Delsarte–Yudin bounds for 56 particles on the sphere S² with the double-Gaussian potential exp(−1.5r²) − 0.5 exp(−4.5r²)

N = 56 classical particles lie on the unit sphere in ℝ³, and r is the chord between two. The energy E sums exp(−1.5r²) − 0.5 exp(−4.5r²) over all 1540 pairs, and E₀ is its minimum. Particles may coincide.

Bounds are rounded outwards (lower ones down, upper ones up). Gaps and the slack on the trial come from the printed bounds, and shares of the slack are rounded so that they add up.

Write exp(−1.5r²) − 0.5 exp(−4.5r²) as f(t), with t = x·y = 1 − r²/2. The zonal polynomials of S² are P₁ = t, P₂ = (3t² − 1)/2, P₃ = (5t³ − 3t)/2, P₄ = (35t⁴ − 30t² + 3)/8, P₅ = (63t⁵ − 70t³ + 15t)/8, … By the addition theorem, each structure factor S_k = 1 + (1/28) Σ_pairs P_k(t) is a sum of squares. For h = Σ c_k P_k,
E = 1568 c₀ − 28 h(1) + Σ_pairs (f − h) + 28 Σ_(k≥1) c_k S_k,
so E₀ ≥ 1568 c₀ − 28 h(1) if h ≤ f and c₁, c₂, … ≥ 0. Numerically f = 0.138 + 0.261 P₁ + 0.175 P₂ + 0.0479 P₃ − 0.0220 P₄ − 0.0375 P₅ − 0.0295 P₆ + … The negative P₄ term rules out h = f.

Linear programs find h, and interval arithmetic proves h ≤ f. The dual optimum (uncertified) gives a particle w partners at each contact point t, and its first negative S_k shows the least degree worth trying next.
degree | t (w) with w ≥ 0.01 | f(t) | lower bound | next S_k ≤ −0.002 (k ≤ 30) | seconds
1 | −0.018 (55) | 0.047 | 72.5 | S₂ = −26 | 0.02
2 | −1 (13.7), 0.309 (41.3) | 0.002, 0.125 | 145.0 | S₃ = −29 | 0.03
3 | −0.834 (14.4), 0.111 (33.4), 1 (7.3) | 0.004, 0.069, 0.5 | 168.19 | S₆ = −5.5 | 0.03
6 | −1 (3.1), −0.767 (11.6), 0.113 (33), 1 (7.3) | 0.002, 0.005, 0.07, 0.5 | 168.38 | S₇ = −0.85 | 0.04
8 | −0.979 (4.4), −0.756 (9.9), 0.103 (33.3), 1 (7.4) | 0.003, 0.005, 0.068, 0.5 | 168.40 | S₁₁ = −0.23 | 0.04
11 | −0.978 (4.5), −0.754 (9.9), 0.104 (33.2), 1 (7.4) | 0.003, 0.005, 0.068, 0.5 | 168.40 | – | 0.05

The best of 300 descents puts the particles on 8 sites, to within r = 0.02: 3 sites holding 8, 2 sites holding 7 and 3 sites holding 6. Between sites t runs from −0.861 to 0.34. Its S_k start 0.0027, 0.015, 0.13, 8.6, 19, 2.0. Its verified energy gives 168.40 ≤ E₀ ≤ 171.13. Random positions average 213.25, so the correlation energy (the amount that the upper bound saves) is 42.12. Relative to the correlation energy, the gap is 234% at degree 1, 62% at 2, 7.0% at 3, 6.5% at 6, 6.5% at 8 and 6.5% at 11.

A short certificate is exactly
h = 0.116 + 0.213 P₁ + 0.134 P₂ + 0.036 P₃,
with h ≤ f proved on 8 subintervals. It has h(1) = 0.499 against f(1) = 0.5, so E₀ ≥ 167.91. Its slack on the trial is 3.22. From unrounded values, the S_k supply 6.2% of that, including S₃ (4.0%). The table shares out the rest, assigning the trial's pairs to the nearest local minimum of f − h.
t | P₁, P₂, P₃ | f | h | pairs | share of slack
−0.842 | −0.842, 0.563, −0.229 | 0.0040 | 0.0039 | 470 | 7.4%
0.112 | 0.112, −0.481, −0.164 | 0.0695 | 0.0695 | 899 | 81.1%
1 | 1, 1, 1 | 0.5000 | 0.4990 | 171 | 5.3%

The same h gives E₀ ≥ 0.058N² − 0.2495N for every N.
N | lower | trial's sites × occupancy | upper
54 | 155.65 | 1×8 + 4×7 + 3×6 | 158.68
55 | 161.72 | 2×8 + 3×7 + 3×6 | 164.87
56 | 167.91 | 3×8 + 2×7 + 3×6 | 171.13
57 | 174.22 | 3×8 + 3×7 + 2×6 | 177.59
58 | 180.64 | 4×8 + 2×7 + 2×6 | 184.00

Must particles come close? If all pairs have r ≥ r₀, h ≤ f is only needed there, and degree 30 gives E ≥ 168.50 for r₀ = 0.02, E ≥ 169.02 for r₀ = 0.05 and E ≥ 171.35 for r₀ = 0.1. The last exceeds the upper bound, so every ground state has a pair with r < 0.1.